Bounds from concavity in the mass-imbalanced Hubbard model on a chain with hexagons and four sites per cell at n = 1

Spin-½ electrons move on an infinite one-dimensional lattice with sites A, B, C and D in each cell. Each cell's bonds, with the far end's cell offset in brackets, are of four types:
  α: A–B
  β: B–C
  γ: C–D
  δ: A–C(1), C–A(1)
Coordination numbers are 3 for A, 2 for B, 4 for C, and 1 for D.

  H = Σ_bonds [−t↑ T↑_ij − t↓ T↓_ij] + Σ_sites (U/2) q_i²,

with T↑_ij = c†_i↑ c_j↑ + h.c., T↓_ij = c†_i↓ c_j↓ + h.c. and q_i = n_i − 1. Here t↑ = 1, t↓ = 0.5 and U = 1. There is n = 1 electron per site, with any magnetization, and e is the ground-state energy per site. What do energy bounds at other values of t↓ prove about w = ⟨∂H/∂t↓⟩ per site, in any ground state at t↓ = 0.5?

Bounds on e and w are rounded outwards (lower ones down, upper ones up). Gaps come from the printed numbers.

Here w = −0.25⟨T↓_ij on α bonds⟩ − 0.25⟨T↓_ij on β bonds⟩ − 0.25⟨T↓_ij on γ bonds⟩ − 0.5⟨T↓_ij on δ bonds⟩, averaged over equivalent terms. The ground state at t↓ = 0.5 is a trial state at any other t↓, so e(t↓) ≤ e(0.5) + (t↓ − 0.5)w. A lower bound at a larger t↓ therefore limits w from below, and one at a smaller t↓ from above.

Lower bounds come from Anderson's argument. In a symmetry-averaged state equivalent terms have equal means, so one cell of H − μ Σ q_i has the same mean as any cluster operator h with the same total coefficient for each type of term. That mean is at least the lowest level of h over all particle numbers, or the sum of these if several clusters share h. The coefficients are optimized on the sites A0 B0 C0 D0 (I) and C0 A1 B1 C2 (II), and then on A0 B1 C1 D1 A2 B2 C3, there with T_ij and S_i·S_j allowed on further pairs (T_ij = Σ_σ (c†_iσ c_jσ + h.c.) and S_i the spin at i), in 5 s a point. Sites are named by position, so B1 is site B of cell 1. Upper bounds are from matrix-product states of bond dimension up to 56. The gap between the two is given relative to the energy that the upper bound gains over uncorrelated sites, filled at random so as to minimize just the on-site terms. These have energy 0.

At t↓ = 0.5, with sites numbered from 1 as listed, the coefficients on four sites, at μ = 0, round to
  h on I = −0.11 T↓_12 − 0.5 T↓_23 − 0.5 T↓_34 − 0.11 T↑_12 − T↑_23 − T↑_34 − 0.07 q_1² + 0.5 q_2² + 0.5 q_3² + 0.5 q_4².
  h on II = −0.39 T↓_23 − (T↓_12 + T↓_24)/2 − 0.89 T↑_23 − 2(T↑_12 + T↑_24)/2 + 0.57 q_2².
With 0, 1, 2, … electrons the lowest levels are about 1.43, −0.49, −1.39, −1.671, −1.670, −1.671, −1.39, −0.49, 1.43 on I; 0.57, −1.41, −2.210, −2.210, −2.210, −2.210, −2.210, −1.41, 0.57 on II. The proved minima give e ≥ [−1.6709 − 2.2099]/4 ≥ −0.971. A separate certificate, not shown, has less rounded coefficients, and its own minima over all particle numbers give −0.970.

At t↓ = 1, the coefficients on four sites round to
  h on I = −0.12 T↓_12 − T↓_23 − T↓_34 − 0.12 T↑_12 − T↑_23 − T↑_34 − 0.08 q_1² + 0.5 q_2² + 0.5 q_3² + 0.5 q_4².
  h on II = −0.88 T↓_23 − 2(T↓_12 + T↓_24)/2 − 0.88 T↑_23 − 2(T↑_12 + T↑_24)/2 + 0.58 q_2².
The levels are about 1.42, −0.50, −2.09, −2.368, −2.370, −2.368, −2.09, −0.50, 1.42 on I; 0.58, −1.40, −3.054, −3.054, −3.054, −3.054, −3.054, −1.40, 0.58 on II. The proved minima give e ≥ [−2.3705 − 3.0540]/4 ≥ −1.357. A separate certificate with less rounded coefficients gives −1.356.

The table's other lower bounds, including all those on 7 sites, come from separate certificates that are not shown. Unless stated otherwise, what follows uses the better lower bound in each row.
t↓ | lower bound, 4 sites | lower bound, 7 sites | upper bound | gap
0 | −0.610 | −0.534 | – | –
0.125 | −0.689 | −0.597 | – | –
0.25 | −0.781 | −0.679 | −0.616 | 10%
0.375 | −0.875 | −0.762 | – | –
0.5 | −0.970 | −0.847 | −0.775 | 9.3%
0.75 | −1.163 | −1.018 | – | –
1 | −1.356 | −1.190 | −1.099 | 8.3%
1.5 | −1.746 | −1.536 | – | –
2 | −2.137 | −1.884 | – | –

The chords from t↓ = 0.5 are:
  to 0: w ≤ (−0.775 + 0.534)/0.5 ≤ −0.482
  to 0.125: w ≤ (−0.775 + 0.597)/0.375 ≤ −0.474
  to 0.25: w ≤ (−0.775 + 0.679)/0.25 ≤ −0.384
  to 0.375: w ≤ (−0.775 + 0.762)/0.125 ≤ −0.104
  to 0.75: w ≥ (−1.018 + 0.775)/0.25 ≥ −0.972
  to 1: w ≥ (−1.190 + 0.775)/0.5 ≥ −0.830
  to 1.5: w ≥ (−1.536 + 0.775) ≥ −0.761
  to 2: w ≥ (−1.884 + 0.775)/1.5 ≥ −0.740
So −0.740 ≤ w ≤ −0.482, from t↓ = 2 and 0. The trial state has −0.643 (uncertified). With four sites the range is −0.908 to −0.330. The short chord to 0.75 is not the best, and over so small a step the gap 0.072 amounts to 0.29 in w.

At t↓ = 0.25 the best chords go to 2 and 0: w ≥ (−1.884 + 0.616)/1.75 ≥ −0.725 and w ≤ (−0.616 + 0.534)/0.25 ≤ −0.328, against −0.626 in the trial state.
At t↓ = 1 the best chords go to 2 and 0.125: w ≥ (−1.884 + 1.099) ≥ −0.785 and w ≤ (−1.099 + 0.597)/0.875 ≤ −0.573, against −0.654 in the trial state.
These two ranges overlap, so they do not prove that w changes at all. Concavity also fills in the table: e(0.625) is at least the average of −0.847 and −1.018, so at least −0.933, and at most −0.775 + 0.125 × (−0.482) ≤ −0.835.